Bazley's bounds for two anyons with statistics parameter 2/5 in a trap, with van der Waals repulsion

Two anyons in a plane gain the phase exp(iπα), α = 2/5, on exchange, and their wavefunction vanishes at contact. They have H = ½(p₁² + p₂² + r₁² + r₂²) + V in oscillator units, with V = 300/r⁶ at distance r. E is the second level with relative angular momentum −2 + α and an unexcited centre of mass.

Bounds are rounded outwards (lower ones down, upper ones up). Gaps come from the printed numbers.

Write the state as f(r) times the free r^(8/5) exp(−r²/4). On f, H = 18/5 + K + V, and means ⟨…⟩ have the weight r^(21/5) exp(−r²/2). Here Krᵏ = k rᵏ − k(k + 16/5) rᵏ⁻², so Kr² = −52/5 + 2r². ⟨Krᵏ⟩ = 0 gives ⟨r²⟩ = 26/5, ⟨r⁴⟩ = 936/25, ⟨r⁶⟩ = 43056/125, ⟨r⁸⟩ = 2411136/625 and ⟨r¹⁰⟩ = 159134976/3125.

K has eigenfunctions f₀ = 1 and f₁ = 1 − (5/26)r², at 0 and 2, and ⟨f₁²⟩ = ⟨1 − (5/13)r² + (25/676)r⁴⟩ = 1 − 2 + 18/13 = 5/13. If P projects on the first n, Schwarz's inequality gives Bazley's V ≥ P(PV⁻¹P)⁻¹P. K plus this smaller operator is an n × n matrix with all other levels untouched, so its levels are lower bounds. V⁻¹ = r⁶/300 needs
⟨f₀|r⁶|f₀⟩ = ⟨r⁶⟩ = 43056/125
⟨f₀|r⁶|f₁⟩ = ⟨r⁶ − (5/26)r⁸⟩ = 43056/125 − 92736/125 = −9936/25
⟨f₁|r⁶|f₁⟩ = ⟨r⁶ − (5/13)r⁸ + (25/676)r¹⁰⟩ = 43056/125 − 185472/125 + 3060288/1625 = 241776/325.
Normalized, V⁻¹ ≈ [[1.148, −2.136], [−2.136, 6.447]], which is inverted before rounding.
For n = 2, inverting and adding K gives [[2.2707, 0.7523], [0.7523, 2.4044]], with second eigenvalue 2.33755 + √(0.06685² + 0.7523²) ≈ 3.093 < 4, so E − 18/5 ≥ 3.092.

Against the weight's r^(21/5), ⟨r⁻⁶⟩ diverges, so first-order theory gives no upper bound. Here are the bounds on E − 18/5, with gaps relative to V's shift of this level, about 2.11.
n | lower | below the final upper bound
2 | 3.092 | 48%
3 | 3.907 | 9.7%
4 | 3.912 | 9.4%
8 | 4.076 | 1.6%
16 | 4.1083 | 0.12%
32 | 4.110746 | 0.0028%
Inner projections and Rayleigh–Ritz on 24 powers of r, odd ones included and the trial ones starting at r (0.24 s), give 4.1107970 ≤ E − 18/5 ≤ 4.1108041. Altogether 7.7107970 ≤ E ≤ 7.7108041.